Onsager's lower bound for Ta¹⁹⁺

Ta¹⁹⁺ (xenon-like tantalum) has 54 electrons and a fixed nucleus, with H = Σᵢ(−½∇ᵢ² − 73/rᵢ) + W (continuum, nonrelativistic, atomic units), where W sums 1/rᵢⱼ over 1431 pairs. Bound its lowest energy E by replacing W with a one-electron potential.

Bounds are rounded outwards (lower ones down, upper ones up). Gaps and percentages come from the printed numbers.

The Hartree–Fock determinant [Kr] 4d¹⁰ 4f⁸ ⁷F gives E ≤ −14665. Its repulsion, 4605, is a spherical Hartree energy of 4885 less X = 280 for exchange and self-interaction. Dropping W leaves hydrogenic shells with 2, 8, 18 and 26 electrons, so E ≥ −73²(2/2 + 8/8 + 18/18 + 26/32) ≥ −20317.

Smear each electron into a unit cloud ∝ exp(−|x − xᵢ|²/s²). By Newton's theorem two clouds repel by at most 1/rᵢⱼ, and the 54 clouds minus any screening charge σ have positive Coulomb energy, a square that we drop. If σ is a sum of Gaussians with charges q and radii a,

W ≥ Σᵢu(rᵢ) − D,  u(r) = Σq erf(r/√(a² + s²))/r − 1/(√(2π)s),  D = ΣΣqq′/√(π(a² + a′²)).

The electrons are now independent, so E is at least the sum of the 54 lowest levels of −½∇² − 73/r + u, less D. One Gaussian, with q = 44.7, a = 0.19 and s = 0.057, makes u = 44.7 erf(r/√0.039349)/r − 1/(0.057√(2π)) and D = 44.7²/(0.19√(2π)) ≤ 4195.39. Sturm counts bound the levels from below, per electron: 1s² −2418.44, 2s² −434.65, 2p⁶ −430.34, 3s² −113.91, 3p⁶ −107.89, 3d¹⁰ −94.25, 4s² −50.59, 4p⁶ −47.76, 4d¹⁰ −41.91, 4f⁸ −33.11, so E ≥ −11177.60 − 4195.39 ≥ −15373.

Mean radii run from 0.021 to 0.50, so let each electron take, at each r, the allowed s that makes u largest. Each row refits the parameters (the first four rows start from the later ones), and its gap is measured from −14665.

Gaussians in σ | total charge | allowed widths | E ≥ | gap | gap/X | seconds
1 | 44.7 | 0.057 | −15373 | 708 | 2.53 | 1
4 | 53.76 | 0.048 | −15162 | 497 | 1.78 | 1
4 | 53.9 | 0.029, 0.089 | −15008 | 343 | 1.23 | 2
4 | 54.12 | 0.023, 0.052, 0.13 | −14967 | 302 | 1.08 | 1
1 | 44.2 | all | −15235 | 570 | 2.04 | 0.7
2 | 51.9 | all | −14958 | 293 | 1.05 | 0.9
3 | 53.4 | all | −14932 | 267 | 0.954 | 2
4 | 53.7 | all | −14930 | 265 | 0.946 | 3

Of the first row's gap, more Gaussians alone remove 30%, free widths alone 19%, and both 63%.

With the single width 0.048, (q, a) = (0.86, 0.053), (5.1, 0.062), (16.7, 0.14), (31.1, 0.41) gives D ≤ 4562.68 and, per electron, the lower bounds 1s² −2377.25, 2s² −414.40, 2p⁶ −405.09, 3s² −111.54, 3p⁶ −105.04, 3d¹⁰ −90.37, 4s² −40.94, 4p⁶ −38.04, 4d¹⁰ −32.20, 4f⁸ −24.47, so E ≥ −10598.74 − 4562.68 ≥ −15162.

The last row's (q, a) = (1.7, 0.02), (6.1, 0.058), (15.9, 0.15), (30, 0.41) gives D ≤ 4806.21 (the unrounded sum of self-energies near 57.6, 256, 672, 876 and cross terms near 191, 202, 140, 681, 499, 1233). At a few radii, with one term for each Gaussian and the smeared electron's self-energy last, adding the terms as rounded:

r | best s | u(r) | screened charge 73 − ru
0.01 | 0.014 | 74 + 114 + 119 + 82 − 28 = 361 | 69.4
0.02 | 0.016 | 62 + 110 + 118 + 82 − 25 = 347 | 66.1
0.05 | 0.025 | 33.1 + 89.9 + 113.9 + 82.0 − 16.0 = 302.9 | 57.9
0.1 | 0.040 | 17.0 + 58.3 + 101.4 + 80.6 − 10.0 = 247.3 | 48.3
0.2 | 0.067 | 8.5 + 30.5 + 72.7 + 75.6 − 6.0 = 181.3 | 36.7
0.5 | 0.15 | 3.40 + 12.20 + 31.77 + 53.68 − 2.66 = 98.39 | 23.8
1 | 0.37 | 1.70 + 6.10 + 15.89 + 29.69 − 1.08 = 52.30 | 20.7

Its lowest levels, beside those of the bare nucleus:

subshell | electrons | −73²/2n² | level ≥ | running sum
1s | 2 | −2665 | −2318.27 | −4636.54
2s | 2 | −666 | −399.54 | −5435.62
2p | 6 | −666 | −384.89 | −7744.96
3s | 2 | −296 | −106.73 | −7958.42
3p | 6 | −296 | −99.74 | −8556.86
3d | 10 | −296 | −86.40 | −9420.86
4s | 2 | −167 | −35.98 | −9492.82
4p | 6 | −167 | −32.97 | −9690.64
4d | 10 | −167 | −27.36 | −9964.24
4f | 8 | −167 | −19.94 | −10123.76

So E ≥ −10123.76 − 4806.21 ≥ −14930, and the gap of 265 is 1.8% of the upper bound's size and 5.8% of the repulsion. Deleting each Gaussian in turn, without refitting, costs 55, 323, 888 and 979.

Evaluating each step in the determinant splits the gap (uncertified):

source | first row | last row
smearing | 300 | 116
square: clouds about their spherical mean | 199 | 147
square: that mean minus σ | 180 | 1
the rest: orbital relaxation, mesh and rounding | 29 | 1

The hole energy, u minus the potential of σ, stands in for exchange. Per electron:

orbital | ⟨r⟩ | s there | exchange | hole energy | ratio
1s | 0.021 | 0.016 | −25.5 | −38.9 | 1.5
2s | 0.088 | 0.036 | −10.4 | −18.2 | 1.8
2p | 0.074 | 0.032 | −10.4 | −20.2 | 1.9
3s | 0.22 | 0.072 | −5.15 | −9.38 | 1.8
3p | 0.21 | 0.069 | −5.01 | −9.85 | 2.0
3d | 0.19 | 0.064 | −4.84 | −10.4 | 2.1
4s | 0.48 | 0.14 | −2.61 | −4.78 | 1.8
4p | 0.49 | 0.15 | −2.45 | −4.79 | 2.0
4d | 0.50 | 0.15 | −2.15 | −4.68 | 2.2
4f | 0.50 | 0.15 | −1.94 | −4.39 | 2.3

Summed over the determinant's electrons, hole energies overshoot exchange by 27, 74, 93 and 63 in shells n = 1, 2, 3 and 4. The gap is 14 times the 4f orbital's binding energy, 18.9, far too coarse for ionization energies.